Two electrons in a double well, in one dimension

Two electrons (ħ = m = 1) move in the continuum on the whole line, in the potential v(x) = −5/cosh²(x + 1) − 5/cosh²(x − 1). They have the softened Coulomb repulsion w(r) = 2/√(r² + 0.0625). E is the lowest singlet, and E′ the lowest triplet.

Bounds, including those on v and orbital energies, are rounded outwards (lower ones down, upper ones up). Gaps come from the printed numbers.

Cutting the line at ±5 with Neumann conditions can only lower E, and v ≥ −0.007 outside. With one or two electrons out there, their repulsion dropped and the rest bounded as below, the energy is at least −4.529 − 0.007 = −4.536 or −2 × 0.007 = −0.014. So a lower bound for |x| < 5 holds on the whole line, up to −4.536.

Inside the cuts, orbitals 1 to 3 have energies of at least −4.529, −3.871, −2.294. Dropping w gives E ≥ −2 × 4.529 = −9.058.

A preliminary trial state gives E ≤ −7.21. Bazley's inequality w ≥ P[P(w + c)⁻¹P]⁻¹P − c holds for any projection P and shift c > 0. If P keeps the orbital products with energy under the cutoff −7.21 + c, all others stay at or above −7.21, and a finite matrix gives the bound. For the orbitals (1,1) alone, ⟨w⟩ ≈ 3.087 would become 1/0.2276 − 2 ≈ 2.394 at c = 2. The cutoff −5.21 keeps six singlets and gives −7.214. The best trial state's main configurations in the first eight orbitals have these uncertified weights.
orbitals | energy | in that matrix's lowest state | in the best trial state
(1,1) | −2 × 4.529 = −9.058 | 0.6184 | 0.6102
(2,2) | −2 × 3.871 = −7.742 | 0.3012 | 0.3068
(1,3) | −4.529 − 2.294 = −6.823 | 0.0804 | 0.0822
(3,3) | −2 × 2.294 = −4.588 | left out | 0.0005
all others | – | under 0.0005 | 0.0003

Rayleigh–Ritz with walls at ±5 gives upper bounds, and gaps are relative to w's effect, 1.85.
c | cutoff | Neumann states | lower | upper | gap | time
2 | −5.21 | 6 | −7.2136 | −7.2057 | 0.43% | 40 ms
5 | −2.21 | 23 | −7.2118 | −7.2097 | 0.11% | 50 ms
10 | 2.79 | 62 | −7.21116 | −7.21031 | 0.046% | 50 ms
30 | 22.79 | 233 | −7.210858 | −7.210771 | 0.0047% | 80 ms
So −7.210858 ≤ E ≤ −7.210771. Removing one electron leaves one electron in [−4.52846, −4.52845], costing 2.682311 to 2.682408.

The same method encloses the other state.
state | bound without w (inside the cuts) | main orbitals and weight | lower | upper | minus E
lowest triplet | −8.400 | (1,2), 96% | −7.156879 | −7.156810 | [0.053892, 0.054048]

Other repulsions give:
w | E | E′ − E
0.2/√(r² + 0.0625) | [−8.76712, −8.76706] | [0.50313, 0.50320]
0.5/√(r² + 0.0625) | [−8.39933, −8.39919] | [0.33283, 0.33299]
1/√(r² + 0.0625) | [−7.92120, −7.92102] | [0.17103, 0.17127]
3/√(r² + 0.0625) | [−6.62487, −6.62484] | [0.02024, 0.02034]